Exactly solvable pieces for the spin-1 Heisenberg model on the stacked breathing kagome lattice, J = (3/4, 2/3, 1)

Spins 1 sit on the infinite stacked breathing kagome lattice (identical layers directly above each other). Its 3D cell has three sites (A1 to A3), and A2(1,−1,0) is A2 shifted by (1,−1,0) cells. Each cell's nine bonds form three symmetry classes:
class 1, J₁ = 3/4: A1–A2, A1–A3, A2–A3 (in a layer, making triangles)
class 2, J₂ = 2/3: A1–A2(1,−1,0), A1–A3(0,−1,0), A2–A3(−1,0,0) (in a layer, making triangles)
class 3, J₃ = 1: A1–A1(0,0,1), A2–A2(0,0,1), A3–A3(0,0,1) (between layers, making chains)
H = Σ J Sᵢ·Sⱼ counts each bond once, with ħ = 1. Bound the ground-state energy per site, e.

Decimal bounds are rounded outwards (lower ones down, upper ones up). Gaps and percentages come from the printed numbers.

Let cₖ be the mean of ⟨S·S⟩ over class k. The classes have 1, 1 and 1 bonds per site, so e = (3/4)c₁ + (2/3)c₂ + c₃. An operator inequality on a small piece, averaged over its symmetry copies, constrains c₁, c₂ and c₃ in any state. Minimizing e under such constraints gives a lower bound. A piece's sites are numbered as listed, and a sum of spins shares its letter with its quantum number.

Single bonds allow −2 ≤ c₁, c₂, c₃ ≤ 1, so e ≥ −29/6, with the optimum c = (−2, −2, −2).

Stars.
(a) On the four-arm star {A1, A2, A3, A1(0,0,1), A1(0,0,−1)}, K = S₂+S₃+S₄+S₅ and T = S₁+K give S₁·K = (1/2)T(T+1) − (1/2)K(K+1) − 1, with minimum −5 at (K, T) = (4, 3) (next −4 at (3, 2), then −3 at (2, 1)). Its bonds 1–2, 1–3 (class 1) and 1–4, 1–5 (class 3) give 2c₁ + 2c₃ ≥ −5, which the last optimum's −8 violates.
(b) The four-arm star {A1, A1(0,0,1), A1(0,0,−1), A3(0,−1,0), A2(1,−1,0)} has the levels of (a). Its bonds 1–4, 1–5 (class 2) and 1–2, 1–3 (class 3) give 2c₂ + 2c₃ ≥ −5, which the last optimum's −8 violates.
(c) On the six-arm star {A1, A2, A3, A1(0,0,1), A1(0,0,−1), A3(0,−1,0), A2(1,−1,0)}, K = S₂+…+S₇ and T = S₁+K give S₁·K = (1/2)T(T+1) − (1/2)K(K+1) − 1, with minimum −7 at (K, T) = (6, 5) (next −6 at (5, 4), then −5 at (4, 3)). Its bonds 1–2, 1–3 (class 1), 1–6, 1–7 (class 2) and 1–4, 1–5 (class 3) give 2c₁ + 2c₂ + 2c₃ ≥ −7, which the last optimum's −12 violates.
By (a), (b) and (c), e = (1/6)(2c₁ + 2c₃) + (1/8)(2c₂ + 2c₃) + (5/24)(2c₁ + 2c₂ + 2c₃) ≥ −5/6 − 5/8 − 35/24 = −35/12, now at c = (−1, −1, −3/2).

Simplices gain nothing, as c = (−1, −1, −3/2) still satisfies both inequalities kept for these pieces: 3c₂ ≥ −3, from equal weights on the triangle {A1, A3(0,−1,0), A2(1,−1,0)}; and 3c₁ ≥ −3, from equal weights on the triangle {A1, A2, A3}.

Complete multipartite pieces gain nothing, as c = (−1, −1, −3/2) still satisfies both inequalities kept for these pieces: 2c₁ + 2c₃ ≥ −6, from equal weights on the square {A1, A2(0,0,1), A2, A1(0,0,1)} (opposite corners first); and 2c₂ + 2c₃ ≥ −6, from equal weights on the square {A1, A3(0,−1,1), A1(0,0,1), A3(0,−1,0)} (opposite corners first).

Pieces with weighted inner bonds.
(d) On the 5-site piece {A1, A1(0,0,1), A1(0,0,−1), A2, A3}, K = S₄+S₅, L = S₂+S₃+K and T = S₁+L give 2S₁·L + S₄·S₅ = T(T+1) − L(L+1) + (1/2)K(K+1) − 4, with minimum −9 at (K, L, T) = (1, 3, 2) and (2, 4, 3) (next −8 at (0, 2, 1)). Its bonds 1–4, 1–5, 4–5 (class 1) and 1–2, 1–3 (class 3), counted with their weights, give 5c₁ + 4c₃ ≥ −9, which the last optimum's −11 violates.
(e) The 5-site piece {A1, A1(0,0,1), A1(0,0,−1), A3(0,−1,0), A2(1,−1,0)} has the levels of (d). Its bonds 1–4, 1–5, 4–5 (class 2) and 1–2, 1–3 (class 3), counted with their weights, give 5c₂ + 4c₃ ≥ −9, which the last optimum's −11 violates.
(f) On the 7-site piece {A1, A1(0,0,1), A1(0,0,−1), A2, A3, A3(0,−1,0), A2(1,−1,0)}, K = S₄+S₅, L = S₆+S₇, M = S₂+S₃+K+L and T = S₁+M give 2S₁·M + S₆·S₇ + S₄·S₅ = T(T+1) − M(M+1) + (1/2)L(L+1) + (1/2)K(K+1) − 6, with minimum −12 at (K, L, M, T) = (1, 1, 4, 3), (1, 2, 5, 4) and (2, 2, 6, 5) (next −11 at (0, 1, 3, 2) and (0, 2, 4, 3)), up to swapping like groups of sites. Its bonds 1–4, 1–5, 4–5 (class 1), 1–6, 1–7, 6–7 (class 2) and 1–2, 1–3 (class 3), counted with their weights, give 5c₁ + 5c₂ + 4c₃ ≥ −12, which the last optimum's −16 violates.
By (d), (e) and (f), e = (7/60)(5c₁ + 4c₃) + (1/10)(5c₂ + 4c₃) + (1/30)(5c₁ + 5c₂ + 4c₃) ≥ −21/20 − 9/10 − 2/5 = −47/20, now at c = (−3/5, −3/5, −3/2).

Trial states give upper bounds.
Point the spins in a plane, with A1 at 0°, A2 at 120°, A3 at 240°, and turn them by 0°, 0° and 180° per cell along the three axes. Then c₁ = cos 120°, c₂ = cos 120° and c₃ = cos 180°, so e ≤ −41/24 < −1.7083.
Put A3 down and A1 and A2 up, reversing with each step along the third axis. Then 2 of 3, 2 of 3 and 3 of 3 bonds are antiparallel, so c = (−1/3, −1/3, −1) and e ≤ −53/36 < −1.4722.
On each antiparallel bond, with i up and j down, now apply exp(−2iθ SˣᵢSʸⱼ), and write s = sin θ, u = cos θ. These gates commute, and a partner of spin S shortens a site's mean spin by u^(2S). Summing 2S over a site's partners gives m = 8 (A1, A2) and 12 (A3). With g = uᵐ⁻¹, a gated bond's ⟨S·S⟩ is multiplied by gᵢgⱼ + s(gᵢ + gⱼ), and any other's by u^(2S) for each partner that its ends don't share:
  c₁ = (1/3)u¹² − (2/3)u¹⁸ − (2/3)su⁷ − (2/3)su¹¹
  c₂ = (1/3)u¹² − (2/3)u¹⁸ − (2/3)su⁷ − (2/3)su¹¹
  c₃ = −(2/3)u¹⁴ − (1/3)u²² − (4/3)su⁷ − (2/3)su¹¹
At s = 0.13, c ≈ (−0.43149, −0.43149, −1.11024) and e ≤ −1.7215.

Each row keeps the pieces above it, except in the last column. Gaps run from the exact fractions above to the −1.7215 of the gated state, relative to its magnitude.
pieces added | inequalities kept for these pieces (the strongest for each left side) | e ≥ | gap | e ≥ from these and single bonds
single bonds | 6 | −4.8334 | 181% | −4.8334
stars | 16 | −2.9167 | 69% | −2.9167
simplices | 2 | −2.9167 | 69% | −3.4167
complete multipartite pieces | 2 | −2.9167 | 69% | −3.8334
pieces with weighted inner bonds | 61 | −2.3500 | 37% | −2.3500
The last column also rests on:
  for simplices, e = c₃ + (2/9)(3c₂) + (1/4)(3c₁) ≥ −2 − 2/3 − 3/4 = −41/12
  for complete multipartite pieces, e = (5/12)c₂ + (3/8)(2c₁ + 2c₃) + (1/8)(2c₂ + 2c₃) ≥ −5/6 − 9/4 − 3/4 = −23/6
Of the inequalities kept in all rows together, 71 aren't printed above, as no bound in the table needs them.

So −2.3500 ≤ e ≤ −1.7215. The gated state leaves slack 2.4016 in (d), 2.4016 in (e) and 3.2441 in (f). Multiplied by 7/60, 1/10 and 1/30, that is 45%, 38% and 17% of the gap of 0.6285. With e ≤ −1.7215, single bonds and the lettered inequalities force −1.857 ≤ c₁ ≤ 0.550; −1.678 ≤ c₂ ≤ 0.643; c₃ ≤ 0.072.

Varying J₂ alone also uses:
  2c₃ ≥ −3, from equal weights on the two-arm star {A1, A1(0,0,1), A1(0,0,−1)}
  5c₁ + 5c₂ ≥ −8, from weights 2 (1–2, 1–3, 1–4, 1–5) and 1 (2–3, 4–5) on the bow tie {A1, A2, A3, A3(0,−1,0), A2(1,−1,0)}
The bound is then a broken line:
J₂ | optimal c | e ≥
0 to 5/4 | (−3/5, −3/5, −3/2) | −39/20 − (3/5)J₂
5/4 to 2 | (−3/5, −1, −1) | −29/20 − J₂